Ten impenetrable particles of unequal masses

Point particles of masses 4, 1, 4, 6, 3, 2, 3, 2, 6 and 6 keep that order in a hard box of length 1. H = −Σ(1/mᵢ)∂ᵢ², and ψ vanishes at every contact, so this is a billiard in a 10-simplex. Bound its ground energy E, in units of π².

Bounds are rounded outwards (lower ones down, upper ones up). Percentages come from the printed bounds.

Equal masses m are free fermions with E = 385/m, and adding mass lowers E, so 385/6 ≤ E ≤ 385.

Let s₀, …, s₁₀ be the gaps. Their product φ is positive, and its local energy Hφ/φ, whose minimum is a lower bound (Barta), is 1/(2s₀s₁) + 2/(s₁s₂) + 1/(2s₂s₃) + 1/(3s₃s₄) + 2/(3s₄s₅) + 1/(s₅s₆) + 2/(3s₆s₇) + 1/(s₇s₈) + 1/(3s₈s₉) + 1/(3s₉s₁₀). Apply AM–GM with the weights (5, 8, 4, 3, 5, 6, 4, 6, 3, 5)/49. The resulting monomial is least at s = (5, 13, 12, 7, 8, 11, 10, 10, 9, 8, 5)/98, so π²E ≥ 8×49³/(5¹⁰·7⁷·8²⁴·9⁹·10²⁰·11¹¹·12²⁸·13¹³·15⁵·16⁴·18⁶·20⁵·30⁵)^(1/49), or E ≥ 77.40.

Dropping the kinetic energy of every (k + 1)-th particle turns it into a wall that may stand anywhere. A block between walls costs e/length², and by Hölder the blocks together cost at least (Σ∛e)³. Unequal blocks are triangles and tetrahedra, certified by finite elements. Their e and all cube roots are rounded down.

k | frozen particles | blocks' masses and e | cost
1 | 1, 3, 5, 7, 9 | (1) 1; (6) 1/6; (2) 1/2; (2) 1/2; (6) 1/6 | (1 + 0.550 + 0.793 + 0.793 + 0.550)³ ≥ 50.08
1 | 2, 4, 6, 8, 10 | (4) 1/4; (4) 1/4; (3) 1/3; (3) 1/3; (6) 1/6 | (0.629 + 0.629 + 0.693 + 0.693 + 0.550)³ ≥ 32.58
2 | 1, 4, 7, 10 | (1, 4) 2.812; (3, 2) 2.062; (2, 6) 1.555 | (1.411 + 1.272 + 1.158)³ ≥ 56.66
2 | 2, 5, 8 | (4) 1/4; (4, 6) 1.031; (2, 3) 2.062; (6, 6) 5/6 | (0.629 + 1.010 + 1.272 + 0.941)³ ≥ 57.15
2 | 3, 6, 9 | (4, 1) 2.812; (6, 3) 1.214; (3, 2) 2.062; (6) 1/6 | (1.411 + 1.066 + 1.272 + 0.550)³ ≥ 79.45
3 | 1, 5, 9 | (1, 4, 6) 5.678; (2, 3, 2) 6.265; (6) 1/6 | (1.784 + 1.843 + 0.550)³ ≥ 72.87
3 | 2, 6, 10 | (4) 1/4; (4, 6, 3) 3.506; (3, 2, 6) 4.358 | (0.629 + 1.519 + 1.633)³ ≥ 54.05
3 | 3, 7 | (4, 1) 2.812; (6, 3, 2) 4.415; (2, 6, 6) 3.665 | (1.411 + 1.640 + 1.541)³ ≥ 96.82
3 | 4, 8 | (4, 1, 4) 6.027; (3, 2, 3) 5.325; (6, 6) 5/6 | (1.819 + 1.746 + 0.941)³ ≥ 91.48

Each particle moves in k of its k + 1 rows, so E ≥ 50.08 + 32.58 ≥ 82.66, E ≥ (56.66 + 57.15 + 79.45)/2 ≥ 96.63 and E ≥ (72.87 + 54.05 + 96.82 + 91.48)/3 ≥ 105.0. From above, try Πsᵃ, with a power a for each gap.

gap | adjacent Σ1/m | a | Σ(1/m)/(2a − 1) | mean s
s₀ | 1/4 | 1 | 1/4 | 3/41.5 = 0.072
s₁ | 1/4 + 1 = 5/4 | 7/4 | 1/2 | 4.5/41.5 = 0.108
s₂ | 1 + 1/4 = 5/4 | 7/4 | 1/2 | 4.5/41.5 = 0.108
s₃ | 1/4 + 1/6 = 5/12 | 5/4 | 5/18 | 3.5/41.5 = 0.084
s₄ | 1/6 + 1/3 = 1/2 | 5/4 | 1/3 | 3.5/41.5 = 0.084
s₅ | 1/3 + 1/2 = 5/6 | 3/2 | 5/12 | 4/41.5 = 0.096
s₆ | 1/2 + 1/3 = 5/6 | 3/2 | 5/12 | 4/41.5 = 0.096
s₇ | 1/3 + 1/2 = 5/6 | 3/2 | 5/12 | 4/41.5 = 0.096
s₈ | 1/2 + 1/6 = 2/3 | 3/2 | 1/3 | 4/41.5 = 0.096
s₉ | 1/6 + 1/6 = 1/3 | 5/4 | 2/9 | 3.5/41.5 = 0.084
s₁₀ | 1/6 | 1 | 1/6 | 3/41.5 = 0.072

With Σ(2a + 1) = 41.5 and the fourth column's sum, Dirichlet's integral gives π²E ≤ 40.5×39.5×(23/6)/4. A polynomial factor improves on it:

degree | terms | E ≤ | excess over 105.0 | time
0 | 1 | 155.4 | 48% | 9 ms
1 | 11 | 152.2 | 45% | 10 ms
2 | 66 | 141.1 | 34% | 20 ms
3 | 286 | 137.5 | 31% | 0.2 s

So 105.0 ≤ E ≤ 137.5, where the lower bound is that of k = 3. The last trial state has the mean gaps (0.069, 0.115, 0.115, 0.081, 0.086, 0.101, 0.101, 0.101, 0.094, 0.075, 0.062).